Lower bounds from spin-reflection positivity for a C₁₁H₁₁ radical with one hexagon in the extended Hubbard model

The molecule is C₁₁H₁₁, with the SMILES [CH2]C1=CC(=CC=C)C(=C)C=C1. Its 11 carbons, numbered in that order, have one π orbital each, and the 11 bonds are 1–2–…–7, 8–9, 10–11, 2–11, 4–8 and 8–10. The Hamiltonian is H = −t Σ hᵢⱼ + U Σ nᵢ↑nᵢ↓ + V Σ (nᵢ − 1)(nⱼ − 1), where hᵢⱼ = Σσ (c†ᵢσ cⱼσ + h.c.) hops along a bond. Here t = 1, U = 8 and V = 1.5 on the bonds, so energies are in units of t.

E(M) is the lowest energy of this finite lattice model with 11 π electrons and Sᶻ = M, that is, with total spin at least M. We certify these energies and the spin gap.

Bounds are rounded outwards (lower ones down, upper ones up), unless marked ≈. Differences and percentages come from the printed numbers, and errors marked < are rounded up.

Atoms 1, 3, 5, 7, 8 and 11 form one sublattice, against five in the other, and we start from half the difference, M = 1/2. Exchange particles and holes for the down spins, with a sign on one sublattice. A state becomes a 462×462 matrix W, indexed by the occupations a of six up electrons and b of six down holes. H acts as L(W) = TW + WT + D∘W, where T is the spinless hopping, ∘ multiplies entries, and D(a, b) = ½Σᵢⱼ Vᵢⱼ(aᵢ − bᵢ)(aⱼ − bⱼ) with Vᵢᵢ = 8. Moving one electron from atom 1 to 2 costs D = 8 − 1.5 = 6.5. The matrix V has no eigenvalue below 4.58, so the cross term −a·Vb is minus a Gram matrix.

Replacing a Hermitian W by |W| can't raise that term and changes no other, so some lowest state has W₀ ⪰ 0 (Lieb). If W ≻ 0 and L(W) ⪰ eW, then E(1/2) tr(W₀W) = tr(W₀L(W)) ≥ e tr(W₀W). This matrix form of Barta's bound needs only 462×462 factorizations for 213,444 amplitudes. The Hückel levels are ±2.275, ±1.637, ±1.414, ±1, ±0.380 and 0. W = 1 has L(W) = 2T, so the lowest six give e ≈ 2×(−6.706) = −13.412. The best determinant found gives −3.26581 and a converged Lanczos vector −4.18137. Errors below are measured from the latter, as shares of the correlation energy between the two, 0.91556.

The matrix exp(−βT) is a projected spin-density-wave state, and multiplying its entries by exp(−gD), a Jastrow factor, keeps it positive. With tr W² = 1 and δ = 10⁻⁷ added to the diagonal, the largest e and the Rayleigh quotient bracket E(1/2) (a dash is below −100):

β | g = 0 | g = 0.05 | g = 0.1 | g = 0.2 | g = 0.3
0.15 | [−8.1, −2.6] | [−9.4, −2.1] | [−10.4, −1.6] | [−11.7, −0.9] | [−12.5, −0.4]
0.3 | [−8.0, −3.50] | [−6.4, −3.27] | [−7.9, −2.7] | [−10.2, −1.6] | [−11.7, −0.9]
0.4 | [−21, −3.34] | [−5.5, −3.58] | [−6.6, −3.24] | [−9.3, −2.1] | [−11.1, −1.2]
0.7 | [−95, −1.4] | [−22, −3.25] | [−6.1, −3.81] | [−7.4, −3.0] | [−9.9, −1.8]
1.5 | [–, 2.3] | [−52, −1.0] | [−18, −3.0] | [−7.5, −3.81] | [−8.5, −2.6]
3 | [–, 4.1] | [−68, 0.5] | [−27, −2.0] | [−12.3, −3.73] | [−10.0, −2.8]

The best lower bound here, at β = 0.4 and g = 0.05, errs by 144%, and the best upper bound, at β = 0.7 and g = 0.1, by 41%. Lanczos vectors grown from W = 1 needn't be positive, so δ is tuned for their lower bounds.

steps | least eigenvalue of W | δ | E(1/2) ≥ | error | E(1/2) ≤ | error
4 | −0.006 | 0.03 | −6.01 | 200% | −3.557 | 68%
8 | −0.01 | 0.03 | −7.04 | 312% | −4.015 | 18%
12 | −0.006 | 0.03 | −7.58 | 371% | −4.124 | 6.3%
16 | −0.005 | 0.03 | −9.21 | 549% | −4.158 | 2.6%
24 | −0.002 | 0.003 | −7.27 | 337% | −4.1768 | 0.50%
32 | −8×10⁻⁴ | 0.003 | −6.61 | 265% | −4.18082 | 0.060%
48 | 2×10⁻⁵ | 10⁻⁴ | −4.44 | 28% | −4.18137 | <0.002%

After 163 Lanczos steps, W's eigenvalues begin 0.541, 0.293, 0.251, 0.220 and 0.214. With δ = 10⁻⁹ it proves −4.18139 ≤ E(1/2) ≤ −4.18137, in 5.2 s. Other sectors go the same way.

M | size of W | free electrons | E(M) ≥ | E(M) ≤ | E(M) − E(M − 1)
1/2 | 462 | −13.412 | −4.1814 | −4.1813 | –
3/2 | 330 | −12.652 | −3.9398 | −3.9397 | [0.2415, 0.2417]
5/2 | 165 | −10.652 | −3.3714 | −3.3713 | [0.5683, 0.5685]
7/2 | 55 | −7.824 | −2.4903 | −2.4902 | [0.8810, 0.8812]
9/2 | 11 | −4.550 | −1.3549 | −1.3548 | [1.1353, 1.1355]
11/2 | 1 | 0.000 | 0.0000 | 0.0000 | [1.3548, 1.3549]

So the ground state is a doublet, and the lowest state of higher spin is 0.2415 to 0.2417 above it, against 0.760 for free electrons.